Glauber dynamics of the Ising antiferromagnet in a field on the Lieb lattice

Every site of the Lieb lattice (each corner site has 4 neighbours; each edge site has 2 neighbours) has a spin + or −. A configuration's weight has a factor 1/2 per bond with equal spins and 3 per +. At rate 1 each site is redrawn given the rest. Bound the generator's least nonzero decay rate Δ, for all large periodic systems whose sides are multiples of 6 cells.

All bounds and ranges are rounded outwards (lower limits down, upper ones up). The percentage width comes from the printed bounds.

Dobrushin's bound. A one-site difference between two coupled copies heals at rate 1. It spreads to a neighbour no faster than its influence, the total variation by which it changes that neighbour's law. So Δ ≥ 1 − Σ influence. Throughout, outside neighbours are treated as independent, even if shared or adjacent, which only adds cases. A site's law, as one neighbour (the partner) changes, with one row for each value of its odds:
other neighbours | odds +:− without the partner | P(+) if the partner is +, − | influence
corner site:
+++ | 3:8 | 3/19, 3/7 | 36/133
++− | 3:2 | 3/7, 3/4 | 9/28
+−− | 6:1 | 3/4, 12/13 | 9/52
−−− | 24:1 | 12/13, 48/49 | 36/637
edge site:
+ | 3:2 | 3/7, 3/4 | 9/28
− | 6:1 | 3/4, 12/13 | 9/52
Here weighting corner and edge sites 17:12 multiplies each term by the neighbour's weight over the site's, and 1 − max((48/17)·9/28, (17/6)·9/28) gives Δ ≥ 5/56.

Pairs. Minus the generator is a sum H of projectors hₓ = 1 − (conditional average over site x), which commute unless adjacent, so H² ≥ H + Σ{h,h′} over bonds. Also {h,h′} ≥ −c(th + h′/t) for any t > 0, with c the two sites' maximal correlation given the rest. The largest distinct values:
their odds without each other | joint weights | c²
3:2, 3:2 | [[9,12], [12,4]] | 108²/(21·16·21·16) = 81/784
So the largest c equals the largest influence, and this gains nothing on Dobrushin.

The coefficient of h may depend on the other sites, which h leaves alone. An exact check shows {h,h′} + ah + a′h′ ≥ 0 with these a, listed by the site's odds without its partner, for partner +, −:
corner site: 3:8 → 0.2, 0.15; 3:2 → 0.21, 0.27; 6:1 → 0.13, 0.25; 24:1 → 0.04, 0.2
edge site: 3:2 → 0.39, 0.57; 6:1 → 0.21, 0.39
Over its bonds, a site's a add up, for example, to 4·0.2 = 0.8 amid ++++ (corner); 0.15 + 3·0.21 = 0.78 amid +++− (corner); 2·0.27 + 2·0.13 = 0.8 amid ++−− (corner); 3·0.25 + 0.04 = 0.79 amid +−−− (corner); 2·0.39 = 0.78 amid ++ (edge); 0.57 + 0.21 = 0.78 amid +− (edge); 2·0.39 = 0.78 amid −− (edge). The largest possible sum is 0.8, so Δ ≥ 0.2.

Clusters. A semidefinite program shares the products in H² among the bonds and the connected sets of k sites, so that each set's Σb{h,h′} + Σah is ≥ 0 for every boundary. Then Δ ≥ 1 − Σa, summed over the sets that contain a site.
k | shapes | boundary cases | Δ ≥ (each a constant) | Δ ≥ (each a depends on the neighbours) | unknowns in the latter | seconds
2 | 1 | 8 | 0.0908 | 0.227 | 12 | 0.02
3 | 2 | 27 | 0.193 | 0.258 | 40 | 0.06
4 | 2 | 40 | 0.226 | 0.266 | 60 | 0.2
5 | 4 | 88 | 0.244 | 0.272 | 110 | 3
Without the positive products of non-neighbours, k = 5 gives 0.245.

Upper bound. Δ ≤ ⟨H²⟩/⟨H⟩ for any test function. Take Σεₓuₓ, with u = 1, −1 on +, − and ε alternating in sign, of size 3:2 on corner and edge sites. With dₓ = hₓuₓ, the ratio is 1 + 2Σ_bonds Re(ε*ε′)⟨dd′⟩/Σ_sites |ε|²⟨d²⟩. Each average lies between its extremes over all boundary conditions of a surrounding patch:
patch | ⟨d²⟩ corner | ⟨d²⟩ edge | ⟨dd′⟩ | Δ ≤
6 sites (0.01 s) | 0.635 to 0.727 | 0.509 to 0.878 | 0.138 to 0.228 | 0.512
10 sites (0.02 s) | 0.648 to 0.719 | 0.566 to 0.755 | 0.149 to 0.189 | 0.429
14 sites (0.03 s) | 0.672 to 0.717 | 0.594 to 0.748 | 0.153 to 0.186 | 0.410
20 sites (0.6 s) | 0.697 to 0.714 | 0.613 to 0.728 | 0.161 to 0.183 | 0.370
Per cell, the last is 1 + (−48·0.161)/(9·0.714 + 8·0.728). So 0.272 ≤ Δ ≤ 0.370, a width of 26% of the upper bound.